Kerr modes with hopping on a bow tie

The a are boson annihilation operators, with no limit on the numbers n = a†a. Enclose the lowest eigenvalue E₀ of
  (a) H = a₃†a₃ + 3a₁†²a₁² + 3a₂†²a₂² + 3a₃†²a₃² + 3a₄†²a₄² + 3a₅†²a₅² − (a₂†a₁ + 6a₃†a₁ + 12a₁² + 6a₃†a₂ + 12a₂² + 6a₄†a₃ + 6a₅†a₃ + 3a₃² + a₅†a₄ + 12a₄² + 12a₅² + h.c.)
  (b) H = −8a₂†a₂ − 8a₃†a₃ + 2a₄†a₄ + 2a₅†a₅ + 3a₁†²a₁² + 3a₂†²a₂² + 3a₃†²a₃² + 3a₄†²a₄² + 3a₅†²a₅² − (4a₂†a₁ + a₃†a₁ + 4a₁² + 4a₃†a₂ + 4a₂² + 3a₄†a₃ + 3a₅†a₃ + 6a₃² + 4a₅†a₄ + 4a₄² + 4a₅² + h.c.)
  (c) H = a₁†a₁ − 8a₂†a₂ + 2a₃†a₃ − 8a₄†a₄ + a₅†a₅ + 3a₁†²a₁² + 3a₂†²a₂² + a₃†²a₃² + 2a₄†²a₄² + 2a₅†²a₅² − (a₂†a₁ + a₃†a₁ + 2a₁² + a₃†a₂ + 8a₂² + 4a₄†a₃ + 6a₅†a₃ + 8a₃² + 6a₅†a₄ + 3a₄² + 2a₅² + h.c.)

Bounds are rounded outwards (lower ones down, upper ones up). Percentages come from the rounded numbers as printed.

(a) With |A|² = A†A, put each term that changes the n's into a square:
  |a₁ − a₂|² = a₁†a₁ + a₂†a₂ − (a₂†a₁ + h.c.)
  6|a₁ − a₃|² = 6a₁†a₁ + 6a₃†a₃ − (6a₃†a₁ + h.c.)
  6|a₂ − a₃|² = 6a₂†a₂ + 6a₃†a₃ − (6a₃†a₂ + h.c.)
  6|a₃ − a₄|² = 6a₃†a₃ + 6a₄†a₄ − (6a₄†a₃ + h.c.)
  6|a₃ − a₅|² = 6a₃†a₃ + 6a₅†a₅ − (6a₅†a₃ + h.c.)
  |a₄ − a₅|² = a₄†a₄ + a₅†a₅ − (a₅†a₄ + h.c.)
  (12/5)|−5 + a₁²|² = 60 + (12/5)a₁†²a₁² − (12a₁² + h.c.)
  (12/5)|−5 + a₂²|² = 60 + (12/5)a₂†²a₂² − (12a₂² + h.c.)
  (3/5)|−5 + a₃²|² = 15 + (3/5)a₃†²a₃² − (3a₃² + h.c.)
  (12/5)|−5 + a₄²|² = 60 + (12/5)a₄†²a₄² − (12a₄² + h.c.)
  (12/5)|−5 + a₅²|² = 60 + (12/5)a₅†²a₅² − (12a₅² + h.c.)
Since a†²a² = n(n − 1), what is left is −255 and a function of each whole number n:
  (3/5)n₁(n₁ − 1) − 7n₁ ≥ −24, at n₁ = 6
  (3/5)n₂(n₂ − 1) − 7n₂ ≥ −24, at n₂ = 6
  (12/5)n₃(n₃ − 1) − 23n₃ ≥ −67, at n₃ = 5
  (3/5)n₄(n₄ − 1) − 7n₄ ≥ −24, at n₄ = 6
  (3/5)n₅(n₅ − 1) − 7n₅ ≥ −24, at n₅ = 6
The squares are nonnegative, so adding all this gives E₀ ≥ −418.

For an upper bound, take coherent states with α = (2.2, 2.2, 2.2, 2.2, 2.2), which replace each a and a† by its α. Then ⟨H⟩ = 4.84 + 3·23.4256 + 3·23.4256 + 3·23.4256 + 3·23.4256 + 3·23.4256 − 2·4.84 − 12·4.84 − 24·4.84 − 12·4.84 − 24·4.84 − 12·4.84 − 12·4.84 − 6·4.84 − 2·4.84 − 24·4.84 − 24·4.84 = −389.136.

Hence −418 ≤ E₀ ≤ −389.136, a gap of 7.4% of the trial energy's depth below the vacuum (at 0).

(b) Take
  4|a₁ − a₂|² = 4a₁†a₁ + 4a₂†a₂ − (4a₂†a₁ + h.c.)
  (1/6)|3a₁ − 2a₃|² = (3/2)a₁†a₁ + (2/3)a₃†a₃ − (a₃†a₁ + h.c.)
  4|a₂ − a₃|² = 4a₂†a₂ + 4a₃†a₃ − (4a₃†a₂ + h.c.)
  (1/4)|3a₃ − 4a₄|² = (9/4)a₃†a₃ + 4a₄†a₄ − (3a₄†a₃ + h.c.)
  (1/4)|3a₃ − 4a₅|² = (9/4)a₃†a₃ + 4a₅†a₅ − (3a₅†a₃ + h.c.)
  4|a₄ − a₅|² = 4a₄†a₄ + 4a₅†a₅ − (4a₅†a₄ + h.c.)
  (2/5)|−5 + 2a₁²|² = 10 + (8/5)a₁†²a₁² − (4a₁² + h.c.)
  |−4 + a₂²|² = 16 + a₂†²a₂² − (4a₂² + h.c.)
  (6/5)|−5 + a₃²|² = 30 + (6/5)a₃†²a₃² − (6a₃² + h.c.)
  (2/5)|−5 + 2a₄²|² = 10 + (8/5)a₄†²a₄² − (4a₄² + h.c.)
  (2/5)|−5 + 2a₅²|² = 10 + (8/5)a₅†²a₅² − (4a₅² + h.c.)
What is left is −76 and
  (7/5)n₁(n₁ − 1) − (11/2)n₁ ≥ −41/5, at n₁ = 2
  2n₂(n₂ − 1) − 16n₂ ≥ −40, at n₂ = 4
  (9/5)n₃(n₃ − 1) − (103/6)n₃ ≥ −299/6, at n₃ = 5
  (7/5)n₄(n₄ − 1) − 6n₄ ≥ −48/5, at n₄ = 3
  (7/5)n₅(n₅ − 1) − 6n₅ ≥ −48/5, at n₅ = 3
So E₀ ≥ −5797/30 ≥ −193.2334.

For an upper bound, take coherent states with α = (1.5, 2, 2, 1.5, 1.5). Then ⟨H⟩ = −8·4 − 8·4 + 2·2.25 + 2·2.25 + 3·5.0625 + 3·16 + 3·16 + 3·5.0625 + 3·5.0625 − 8·3 − 2·3 − 8·2.25 − 8·4 − 8·4 − 6·3 − 6·3 − 12·4 − 8·2.25 − 8·2.25 − 8·2.25 = −163.4375.

Hence −193.2334 ≤ E₀ ≤ −163.4375, a gap of 18% of the trial energy's depth below the vacuum (at 0).

(c) Take
  (1/2)|2a₁ − a₂|² = 2a₁†a₁ + (1/2)a₂†a₂ − (a₂†a₁ + h.c.)
  (1/2)|2a₁ − a₃|² = 2a₁†a₁ + (1/2)a₃†a₃ − (a₃†a₁ + h.c.)
  (1/6)|3a₂ − 2a₃|² = (3/2)a₂†a₂ + (2/3)a₃†a₃ − (a₃†a₂ + h.c.)
  (1/3)|3a₃ − 4a₄|² = 3a₃†a₃ + (16/3)a₄†a₄ − (4a₄†a₃ + h.c.)
  |2a₃ − 3a₅|² = 4a₃†a₃ + 9a₅†a₅ − (6a₅†a₃ + h.c.)
  6|a₄ − a₅|² = 6a₄†a₄ + 6a₅†a₅ − (6a₅†a₄ + h.c.)
  2|−1 + a₁²|² = 2 + 2a₁†²a₁² − (2a₁² + h.c.)
  2|−4 + a₂²|² = 32 + 2a₂†²a₂² − (8a₂² + h.c.)
  (8/11)|−11 + a₃²|² = 88 + (8/11)a₃†²a₃² − (8a₃² + h.c.)
  (1/2)|−6 + a₄²|² = 18 + (1/2)a₄†²a₄² − (3a₄² + h.c.)
  (1/2)|−4 + a₅²|² = 8 + (1/2)a₅†²a₅² − (2a₅² + h.c.)
What is left is −148 and
  n₁(n₁ − 1) − 3n₁ ≥ −4, at n₁ = 2
  n₂(n₂ − 1) − 10n₂ ≥ −30, at n₂ = 5
  (3/11)n₃(n₃ − 1) − (37/6)n₃ ≥ −38, at n₃ = 12
  (3/2)n₄(n₄ − 1) − (58/3)n₄ ≥ −217/3, at n₄ = 7
  (3/2)n₅(n₅ − 1) − 14n₅ ≥ −40, at n₅ = 5
So E₀ ≥ −997/3 ≥ −332.3334.

For an upper bound, take coherent states with α = (1.2, 2, 3.4, 2.4, 2.2). Then ⟨H⟩ = 1.44 − 8·4 + 2·11.56 − 8·5.76 + 4.84 + 3·2.0736 + 3·16 + 133.6336 + 2·33.1776 + 2·23.4256 − 2·2.4 − 2·4.08 − 4·1.44 − 2·6.8 − 16·4 − 8·8.16 − 12·7.48 − 16·11.56 − 12·5.28 − 6·5.76 − 4·4.84 = −301.2192.

Hence −332.3334 ≤ E₀ ≤ −301.2192, a gap of 10% of the trial energy's depth below the vacuum (at 0).